⁵⁵Ca in the f7/2–p3/2–p1/2–f5/2 shell model with a surface delta force

⁵⁵Ca is modelled as 15 neutrons outside an inert ⁴⁰Ca core, in the finite basis of the orbits 0f7/2, 1p3/2, 1p1/2 and 0f5/2 at ε = 0, 2.1, 4 and 6.5 MeV. They interact only through the surface delta force −4πA δ(Ω₁₂), with all radial integrals set to 1 and A = 0.4 MeV. Bound the ground-state energy E, the lowest of 1,651 levels.

After allowing for any numerical error, bounds are rounded outwards (lower ones down, upper ones up). Gaps come from the printed numbers.

Some diagonal elements of the interaction V, in MeV:
p3/2–p3/2, J = 0, 2: −0.80, −0.16
p3/2–p1/2, J = 1, 2: 0, −0.32
p3/2–f5/2, J = 1…4: 0, −0.14, 0, −0.46
p1/2–p1/2, J = 0: −0.40
p1/2–f5/2, J = 2, 3: −0.48, 0
f5/2–f5/2, J = 0, 2, 4: −1.20, −0.27, −0.11
Between J = 0 pairs in f7/2, p3/2, p1/2, f5/2, V ≈ [−1.60, −1.13, −0.80, −1.39; −1.13, −0.80, −0.57, −0.98; −0.80, −0.57, −0.40, −0.69; −1.39, −0.98, −0.69, −1.20].

Average over all determinants of (f7/2)⁸ (p3/2)⁴ (p1/2)² (f5/2)¹. Pair counts times means of the unrounded V are 28·(−0.22857) for f7/2–f7/2, 32·(−0.20000) for f7/2–p3/2, 16·(−0.20000) for f7/2–p1/2, 8·(−0.20000) for f7/2–f5/2, 6·(−0.26667) for p3/2–p3/2, 8·(−0.20000) for p3/2–p1/2, 4·(−0.20000) for p3/2–f5/2, 1·(−0.40000) for p1/2–p1/2 and 2·(−0.20000) for p1/2–f5/2. With Σε = 22.9, this centroid gives E ≤ 0.51.

H is the sum over 105 pairs of V + (ε₁ + ε₂)/14, whose lowest eigenvalues are at least −3.641 (J = 0), −2.307 (J = 2), −1.221 (J = 4) and −0.323 (J = 6). So E ≥ 105·(−3.641) ≥ −382.31. By Sasaki's bound one pair state holds at most (15 − 1)/2 = 7 pairs, so filling the multiplets gives E ≥ 7·(−3.641) + 35·(−2.307) + 63·(−1.221) ≥ −183.16.

Minimizing ⟨H⟩ over two-body density matrices that obey necessary conditions gives a lower bound. Coupled to good angular momentum, the matrix has 94 entries. D, Q and G require ⟨O†O⟩ ≥ 0 for O = aa, a†a† and a†a, and T1 and T2 require ⟨O†O + OO†⟩ ≥ 0 for a†a†a† and a†a†a, in blocks labelled by the rank of O. Where a row's optimum clearly violates a block not yet imposed, one is named.
conditions | blocks, largest size | E ≥ | gap | violated eigenvalue | time
D | 7, 8 | −382.31 | 9556% | G(1): −12 | 30 ms
DQ | 14, 8 | −23.29 | 581% | G(1): −1.5 | 50 ms
DG | 15, 13 | −1.86 | 45% | Q(0): −0.32 | 0.1 s
DQG | 22, 13 | −0.92 | 22% | T1(3/2): −0.023 | 0.1 s
+T1 | 31, 28 | −0.78 | 18% | T2(1/2): −0.015 | 0.3 s
+T2 | 41, 89 | −0.62 | 14% | – | 2 s
From above, Hartree–Fock (0.2 s) gives 0.47 and diagonalization (1,651 states, 0.2 s) gives −0.06. So −0.62 ≤ E ≤ −0.06 MeV, with the lower bound from the +T2 row, whose own certificate isn't printed. Gaps to that upper bound are shares of 4.00 MeV, the depth of V's lowest eigenvalue.

In the trial state, the DQG certificate's squares make up its gap of 0.86 MeV (G 91%, Q 6%, D 3%). Of its 8 G blocks, these matter most. Listed, from unrounded values, are the lowest eigenvalue at the DQ optimum, the MeV lost if the block is dropped, its squares' value in the trial state, and the main transitions in its leading square.
block | eigenvalue | loss | value | transitions
(1) | −1.50 | 0.65 | 0.42 | 76% f7/2→f7/2, 8% f5/2→f5/2, 7% f5/2→f7/2
(3) | −1.50 | 0.26 | 0.24 | 34% p1/2→f7/2, 16% f7/2→f7/2, 14% p3/2→f7/2
(2) | −1.05 | 0.10 | 0.05 | 38% f5/2→f7/2, 23% f5/2→p3/2, 19% f5/2→p1/2
(4) | −0.81 | 0.050 | 0.03 | 59% f5/2→f7/2, 35% f5/2→p3/2
(5) | −1.50 | 0.014 | 0.02 | 53% p3/2→f7/2, 25% f7/2→f7/2, 20% f7/2→p3/2

The orbits' occupations (uncertified), and the number of pairs in the fullest J = 0 state, with I the total spin:
optimum | f7/2 | p3/2 | p1/2 | f5/2 | pairs | ⟨I²⟩
DQ | 7.14 | 3.36 | 1.50 | 3.00 | 10.28 | −127.6
DQG | 7.92 | 3.92 | 1.90 | 1.26 | 1.23 | 0.04
+T1 | 7.88 | 3.90 | 1.84 | 1.38 | 1.33 | 0.2
+T2 | 7.89 | 3.89 | 1.76 | 1.46 | 1.37 | 0.5
Hartree–Fock | 8.00 | 4.00 | 1.99 | 1.01 | 1.00 | 8.8
diagonalization | 7.96 | 3.95 | 1.94 | 1.14 | 1.04 | 8.8
The +T2 optimum is still no state, as an odd number of nucleons has ⟨I²⟩ ≥ 3/4.

With ⟨H⟩ ≤ −0.06 added, the last rung proves that the lowest state has, on average, 7.64 to 8.00 nucleons in f7/2, 3.56 to 4.00 in p3/2, 1.34 to 2.00 in p1/2 and 1.04 to 1.88 in f5/2.